Weighted clusters for a compass–Heisenberg-type model on the dice lattice, K = (1, 1), J = −0.2

Spins 1/2 with Pauli matrices σ = (X, Y, Z) sit on the infinite dice lattice (the dual of the tiling 3.6.3.6). Its 2D cell has three sites (A, B1, B2), and B1(0,1) is B1 shifted by (0,1) cells. Each cell's six bonds form two symmetry classes:
class 1, K₁ = 1: x-bonds A–B1, A–B1(0,1), A–B2, A–B2(0,−1) (making one-dimensional strands)
class 2, K₂ = 1: y-bond A–B1(1,0); z-bond A–B2(−1,0) (making three-site paths)
H = Σ K σᵞᵢσᵞⱼ + J Σ σᵢ·σⱼ counts each bond once, with J = −0.2. Here γ is the bond's own axis. Bound the ground-state energy per site, e.

Bounds are rounded outwards (lower ones down, upper ones up). Gaps and percentages come from the printed numbers.

Let k₁, k₂ be the means of ⟨σᵞσᵞ⟩ over each class and c₁, c₂ those of ⟨σ·σ⟩ over each class. Then e = (4/3)k₁ + (2/3)k₂ − (4/15)c₁ − (2/15)c₂. A symmetry that permutes the bonds' axes permutes X, Y and Z with them, by a rotation that includes time reversal if the permutation is odd. One bond is diagonal in Bell states, with levels −0.4, −1.2, 0.8, 0.8. Term by term, e ≥ −2 × 1.2 = −2.4000.

Any state bounds e from above. These repeat a unit along the given cell vectors, perhaps with commuting or disjoint gates on top, so that interval arithmetic can evaluate them on the infinite lattice.
optimized unit | repeated by | e ≤
six unentangled spins | (2,−1) (0,1) | −1.2 + 10⁻⁶
six spins with 12 commuting gates exp(−iθSᶻSᶻ), one a bond, in local axes | (2,−1) (0,1) | −1.2914
one 16-site and two 1-site clusters | (2,0) (2,−3) | −1.2708
one 12-site cluster joined by three 4-site gates | (2,0) (0,2) | −1.2926

For Anderson's cluster bound, spread one cell's total couplings, 4 for k₁, 2 for k₂, −0.8 for c₁ and −0.4 for c₂, over the matching terms in a cluster, to make an operator W. Averaged over its symmetry copies, ⟨W⟩ = 3e in the ground state, so e ≥ λ/3 for its lowest eigenvalue λ. The weights can be tuned, and other terms added with weights that cancel over equivalent places, since neither changes that average. These are six of 47 clusters tried with tuned weights, each the best trade-off of bound and simplicity in its size range, except IV, picked as a weaker contrast:
I, A with four of its six neighbours: A, B2(0,−1), B1, B1(1,0), B2(−1,0)
II, A with its six neighbours: A, B1(1,0), B2(−1,0), B1, B2, B1(0,1), B2(0,−1)
III, A with its six neighbours and two further sites: A, B2(0,−1), B1, B1(1,0), B1(0,1), B2(−1,0), B2, A(−1,1), A(0,1)
IV, a class-1 square with six of its ten neighbours: A, B1, A(0,−1), B2(0,−1), A(−1,0), A(1,−1), B1(1,0), B2(−1,0), B1(1,−1), B2(−1,−1)
V, A with its six neighbours and four further sites: A, B1(1,0), B2(−1,0), B1, B2, B1(0,1), B2(0,−1), A(1,0), A(−1,0), A(1,−1), A(−1,1)
VI, A with its six neighbours and six further sites: A, B1(1,0), B2(−1,0), B1, B2, B1(0,1), B2(0,−1), A(0,1), A(0,−1), A(1,0), A(−1,0), A(1,−1), A(−1,1)

The table has certified lower bounds on e, with the number of free weights in brackets. The gap is from a row's best bound to the best trial state's energy, relative to that energy's magnitude, 1.2926.
cluster | sites | bonds by class | equal weights | tuned weights | added pair terms | added four-site terms | gap | seconds
I | 5 | 2+2 | −1.3897 | none free | −1.3668 (1) | none free | 5.7% | <0.1
II | 7 | 4+2 | −1.3305 | none free | −1.3173 (1) | none free | 1.9% | 0.2
III | 9 | 7+3 | −1.3763 | −1.3059 (16) | −1.2950 (77) | not run | 0.19% | 7
IV | 10 | 8+6 | −1.3516 | −1.3257 (4) | −1.3240 (10) | not run | 2.4% | 0.7
V | 11 | 8+6 | −1.3709 | −1.3000 (4) | −1.2958 (11) | not run | 0.25% | 1
VI | 13 | 12+6 | −1.3674 | −1.2961 (6) | −1.2939 (24) | not run | 0.10% | 21
On VI, tuned weights close 95% of the gap from −1.3674 and added pair terms 2.9%. The 9 sites of III beat the 10 of IV by 0.029.

Number the sites of V from 1 to 11. Each row's terms share its weight evenly.
for | terms | equal weight | mean in a ground state of that W | tuned weight
k₁ | 1–4, 1–5, 1–6, 1–7 | 2 | −0.870 | 3.6
k₁ | 2–8, 2–10, 3–9, 3–11 | 2 | −0.862 | 0.4
k₂ | 1–2, 1–3 | 2/3 | −0.134 | 1.4
k₂ | 4–9, 5–8, 6–11, 7–10 | 4/3 | −0.398 | 0.6
c₁ | 1–4, 1–5, 1–6, 1–7 | −0.4 | −0.592 | −0.7
c₁ | 2–8, 2–10, 3–9, 3–11 | −0.4 | −0.197 | −0.1
c₂ | 1–2, 1–3 | −2/15 | 0.786 | −0.6
c₂ | 4–9, 5–8, 6–11, 7–10 | −4/15 | 0.902 | 0.2
Equal weights let k₂ be −0.398 on 4–9 but −0.134 on the equivalent 1–2. Tuning gives these two terms the weights 0.15 and 0.70, and both means become −0.201 in a mixture of the tuned W's lowest states. With these rounded weights, interval Cholesky factorization proves W ≥ −3.9000, so e ≥ −1.3000.

That optimum still tells apart operators that the lattice makes equivalent. Added terms equalize the set below, the best of up to four tried, using one of the seven further free weights.
added terms | mean beforehand | weight
Y₁Y₃, Z₁Z₂ | 0.192 | 1.47
Y₅Y₈, Y₇Y₁₀, Z₄Z₉, Z₆Z₁₁ | 0.180 | −1.47
The eight earlier weights are now 2.59, 1.41, 2.83, −0.83, −0.63, −0.17, −1.58, 1.18. With this rounding, W ≥ −3.8876, so e ≥ −1.2959, a gain of 0.0041. The table's −1.2958 comes from a separate certificate, with all eleven free weights tuned to seven decimals.

The best lower bound is the table's entry for VI with added pair terms, whose certificate isn't printed. So −1.2939 ≤ e ≤ −1.2926. Diagonalizing 12 sites with periods (2,−1) (0,2) gives an uncertified −1.2939.

Retuning cluster V, without added terms, at other values of J gives these bounds, beside its uncertified means:
J | e ≥ | k₁ | k₂ | c₁ | c₂
−0.8 | −1.5885 | −0.28 | 0.22 | 0.87 | 0.81
−0.6 | −1.3162 | −0.67 | −0.15 | 0.03 | 0.74
−0.4 | −1.2747 | −0.84 | −0.22 | −0.38 | 0.80
0 | −1.3892 | −0.96 | −0.17 | −0.96 | −0.26
0.2 | −1.8476 | −0.93 | −0.19 | −1.12 | −1.34
0.6 | −2.8369 | −0.88 | −0.23 | −1.23 | −1.33
Used as a trial state at another J, the original ground state has energy e + ((4/3)c₁ + (2/3)c₂)(J + 0.2), which can't be below that row's bound. Since e ≤ −1.2926, J = 0 gives (4/3)c₁ + (2/3)c₂ ≥ (−1.3892 + 1.2926)/0.2 ≥ −0.483 and J = −0.4 gives (4/3)c₁ + (2/3)c₂ ≤ (−1.2747 + 1.2926)/(−0.2) ≤ −0.089.